Bounds on the lowest ²A₁′ and ⁴E′ levels of BH₃⁵⁺ (centred triangle, R = 1.25 bohr)

Three electrons move in the continuum around fixed nuclei: H(1), H(2) and H(3) form an equilateral triangle, at a distance R from B at its centre, where R = 1.25. In atomic units Ĥ = h₁ + h₂ + h₃ + 1/r₁₂ + 1/r₁₃ + 1/r₂₃, with h = −∇²/2 − 5/r_B − 1/r_H(1) − 1/r_H(2) − 1/r_H(3). Energies omit the nuclear repulsion, 3·5/1.25 + 3·1/2.165 ≈ 13.386. The point group is D3h, with B at (0, 0, 0), H(1) at (1.25, 0, 0), H(2) at (−0.63, 1.08, 0) and H(3) at (−0.63, −1.08, 0). In each of the sectors ²A₁′ (totally symmetric) and ⁴E′ (transforming like x), the levels are E₀ ≤ E₁ ≤ …, with each multiplet counted once. Enclose E₀.

Bounds are rounded outwards (lower ones and ρ down, upper ones up). Percentage gaps come from the printed numbers.

The simplest bound unites the centres. With the hydrogen-like g_A = −∇²/2 − 8/r_A, h = (5/8)g_B + (1/8)g_H(1) + (1/8)g_H(2) + (1/8)g_H(3), so dropping the repulsion and filling each g's shells gives at least −72 for doublets (1s² 2s) and −48 for quartets (1s 2s 2p). The states of h below −1.55 are counted by the eigenvalues above 1 of its Birman–Schwinger kernel. Expanding that in 2024 Sturmians, with a bound on the rest, shows that eigenvalue number 31 is at most 0.931, so there are only 30: 7×a₁′ + 6×e′ + 4×a₂″ + 3×e″ + a₂′. Gaussian orbitals |i⟩ approximate those, and 3×a₁′ + 2×a₂″ + 3×e′ + e″ more allow for correlation. Bounds on their residuals prove h ≥ Σ eᵢ|i⟩⟨i| − 1.55(1 − P), where P projects on all 43. These are the main ones used below, with their radius about the centre of charge, their mean inverse distance from each kind of centre (which shows where they sit) and their e:

orbital | √⟨r²⟩ | ⟨1/r_B⟩ | ⟨1/r_H(1)⟩ | e
1a₁′ | 0.346 | 5.00 | 0.80 | −14.904
1e′ | 1.03 | 1.28 | 0.86 | −5.616
2a₁′ | 1.19 | 1.34 | 0.83 | −5.450
1a₂″ | 0.995 | 1.35 | 0.71 | −5.214
2e′ | 1.6 | 0.80 | 0.79 | −3.457
3a₁′ | 1.6 | 0.78 | 0.68 | −3.167
1e″ | 1.7 | 0.72 | 0.60 | −3.054
4a₁′ | 2.3 | 0.71 | 0.50 | −2.761
5a₁′ | 2.3 | 0.53 | 0.57 | −2.144
1a₂′ | 2.4 | 0.50 | 0.52 | −2.058

Without repulsion a configuration has its bare energy, the sum of its e. Bazley's projection restores part of the repulsion: by Cauchy–Schwarz, 1/r₁₂ is at least the operator that is (Q r₁₂ Q)⁻¹ on a set Q of orbital pairs and 0 elsewhere. One use of it is to split Ĥ into pairs, as half the sum of hᵢ + hⱼ + 2/rᵢⱼ. Each term is then above −18.524 (³A₁′) as a triplet and −24.568 (¹A₁′) as a singlet. That gives (3/4)(−18.524 − 24.568) ≥ −32.319 for doublets, which have on average 3/2 pairs of each kind, and (3/2)(−18.524) ≥ −27.786 for quartets, whose three pairs are all triplets. With the three projected repulsions kept together, a state with an electron outside P is only known to lie above the other two electrons' bound plus that electron's −1.55. That is a ceiling on the bounds, at −27.100 − 1.55 = −28.650 for doublets and −19.435 − 1.55 = −20.985 for quartets. With all pairs in Q, the sectors with the lowest bounds are:

sector | lowest configuration | bare | configurations | E₀ ≥
²A₁′ | (1a₁′)² 2a₁′ | −14.904 − 14.904 − 5.450 = −35.258 | 2583 | −30.660
²E′ | (1a₁′)² 1e′ | −14.904 − 14.904 − 5.616 = −35.424 | 4601 | −30.617
²A₂″ | (1a₁′)² 1a₂″ | −14.904 − 14.904 − 5.214 = −35.022 | 2394 | −30.140
²E″ | (1a₁′)² 1e″ | −14.904 − 14.904 − 3.054 = −32.862 | 4226 | −28.894
²A₂′ | (1a₁′)² 1a₂′ | −14.904 − 14.904 − 2.058 = −31.866 | 2019 | ceiling
⁴E′ | 1a₁′ 1e′ 2a₁′ | −14.904 − 5.616 − 5.450 = −25.970 | 2094 | −23.336
⁴A₂′ | 1a₁′ (1e′)² | −14.904 − 5.616 − 5.616 = −26.136 | 1006 | −23.249
⁴A₂″ | 1a₁′ 2a₁′ 1a₂″ | −14.904 − 5.450 − 5.214 = −25.568 | 1086 | −22.850
⁴E″ | 1a₁′ 1e′ 1a₂″ | −14.904 − 5.616 − 5.214 = −25.734 | 2014 | −22.781
⁴A₁′ | 1a₁′ 1e′ 2e′ | −14.904 − 5.616 − 3.457 = −23.977 | 1099 | −21.645

The next bare energies in ²A₁′ are (1a₁′)² 3a₁′ at −32.975, (1a₁′)² 4a₁′ at −32.569 and (1a₁′)² 5a₁′ at −31.952. The next bare energies in ⁴E′ are 1a₁′ 1e′ 2e′ at −23.977, 1a₁′ 2a₁′ 2e′ at −23.811 and 1a₁′ 1e′ 3a₁′ at −23.687. With Q limited to pairs of the lowest orbitals (71 s in all), the ceiling and the first two levels' bounds are:

orbitals | ²A₁′ ceiling | E₀ ≥ | E₁ ≥ | ⁴E′ ceiling | E₀ ≥ | E₁ ≥
3 | −29.066 | −32.967 | −30.684 | −21.905 | −25.004 | −23.813
4 | −28.994 | −31.149 | −30.612 | −21.669 | −23.543 | −23.174
5 | −28.991 | −31.144 | −30.609 | −21.095 | −23.543 | −23.003
8 | −28.984 | −31.134 | −30.196 | −21.086 | −23.527 | −22.458
13 | −28.959 | −31.068 | −29.554 | −21.049 | −23.460 | −21.702
18 | −28.956 | −31.064 | −29.282 | −21.047 | −23.457 | −21.689
30 | −28.943 | −31.037 | −29.260 | −21.037 | −23.438 | −21.668
36 | −28.914 | −30.996 | −29.226 | −21.016 | −23.406 | −21.632
43 | −28.650 | −30.660 | −28.942 | −20.985 | −23.336 | −21.589

For a normalized ψ of K symmetrized correlated Gaussians, λ = ⟨Ĥ⟩ is an upper bound and r = (Ĥ − λ)ψ is the residual. If λ < ρ ≤ E₁, then (Ĥ − E₀)(Ĥ − ρ) ≥ 0, which gives Temple's E₀ ≥ λ − ‖r‖²/(ρ − λ). Even with half its kinetic energy, h is certified to stay above −30. So with T the electrons' kinetic energy and any s > 0, Ĥ + c ≥ (T + s)/2 for c = 90 + s/2. Dividing the product by Ĥ + c discounts the residual's short wavelengths, and gives the weighted bound E₀ ≥ λ − μ(ρ + c)/(ρ − λ) for a certified μ ≥ 2⟨r|(T + s)⁻¹|r⟩. Both norms are rounded up far enough to cover the rounding of λ.

²A₁′ has ρ = −28.942, s = 20 and c = 100:

K | λ | ‖r‖² | μ | Temple's bound | weighted bound | seconds
1 | −28.055 | 357 | 3.77 | no bound | no bound | 0.3
2 | −29.751 | 311 | 1.13 | −414.2 | −129.004 | 0.5
4 | −30.134 | 213 | 0.334 | −208.9 | −50.045 | 1.1
8 | −30.295 | 108 | 0.114 | −110.2 | −36.283 | 2.6
16 | −30.341 | 73.7 | 0.0352 | −83.1 | −32.129 | 7.4
32 | −30.356 | 41.5 | 0.00752 | −59.8 | −30.734 | 23
64 | −30.3590 | 20.4 | 0.00144 | −44.8 | −30.4313 | 90

In the last row ρ − λ = 1.4170, so the weighted bound subtracts 0.00144·71.058/1.4170 ≤ 0.0723.

⁴E′ has ρ = −21.589, s = 20 and c = 100:

K | λ | ‖r‖² | μ | Temple's bound | weighted bound | seconds
1 | −21.244 | 205 | 2.99 | no bound | no bound | 0.2
2 | −22.752 | 195 | 0.826 | −190.5 | −78.443 | 0.4
4 | −23.098 | 140 | 0.268 | −115.9 | −37.024 | 1
8 | −23.229 | 93.7 | 0.109 | −80.4 | −28.441 | 2.3
16 | −23.280 | 55.1 | 0.0407 | −55.9 | −25.168 | 6.6
32 | −23.300 | 27.1 | 0.0104 | −39.2 | −23.777 | 25
64 | −23.305 | 18.3 | 0.00324 | −34.0 | −23.454 | 82

In the last row ρ − λ = 1.716, so the weighted bound subtracts 0.00324·78.411/1.716 ≤ 0.149.

Here are the lower bounds together. In brackets is each one's gap to the best upper bound, relative to the ionization energy (the ion's ground energy, from a separate trial function, less this level's upper bound: −26.832 + 30.359 = 3.527 for ²A₁′) and the mean electron repulsion (2.485 for ⁴E′).

method | ²A₁′ | ⁴E′
united centres | −72 (1181%) | −48 (994%)
bare | −35.258 (139%) | −25.970 (107%)
pairs | −32.319 (56%) | −27.786 (180%)
Bazley, 43 orbitals | −30.660 (8.5%) | −23.336 (1.2%)
Temple | −44.8 (409%) | −34.0 (430%)
weighted | −30.4313 (2.0%) | −23.454 (6.0%)
E₀ ∈ | [−30.4313, −30.3590] | [−23.336, −23.305]

⁴E′ − ²A₁′ is in [7.0230, 7.1263], and the first row whose bound on ⁴E′ proves that order is "bare". Adding at least 13.385 for the centres puts ²A₁′ above −17.047, at least 5.425 above separated ground-state B³⁺ + H + H⁺ + H⁺ (at most −(5 − 5/16)² − 1/2 ≤ −22.472, by a screened 1s² trial function). Adding at least 13.385 for the centres puts ⁴E′ above −9.951, at least 3.549 above separated ground-state B⁴⁺ + H + H + H⁺ (−25/2 − 1/2 − 1/2 = −13.5). With only ²E′ ≥ −30.617 from Bazley's projection, this does not prove ²A₁′ to be the lowest doublet. The lowest quartet is ⁴E′, as the same methods give ⁴A₂′ ≥ −23.249, ⁴A₂″ ≥ −22.850, ⁴E″ ≥ −22.781 and at least −21.645 in every other sector. The last trial functions have these means, which are not bounds (Σ runs over the electrons or their pairs, and equivalent centres are averaged):

state | kinetic energy | r₁₂ | Σ1/rᵢⱼ | Σ1/r_B | Σ1/r_H(1)
²A₁′ | 24.427 | 1.08 | 4.560 | 10.432 | 2.395
⁴E′ | 17.708 | 1.48 | 2.485 | 7.215 | 2.474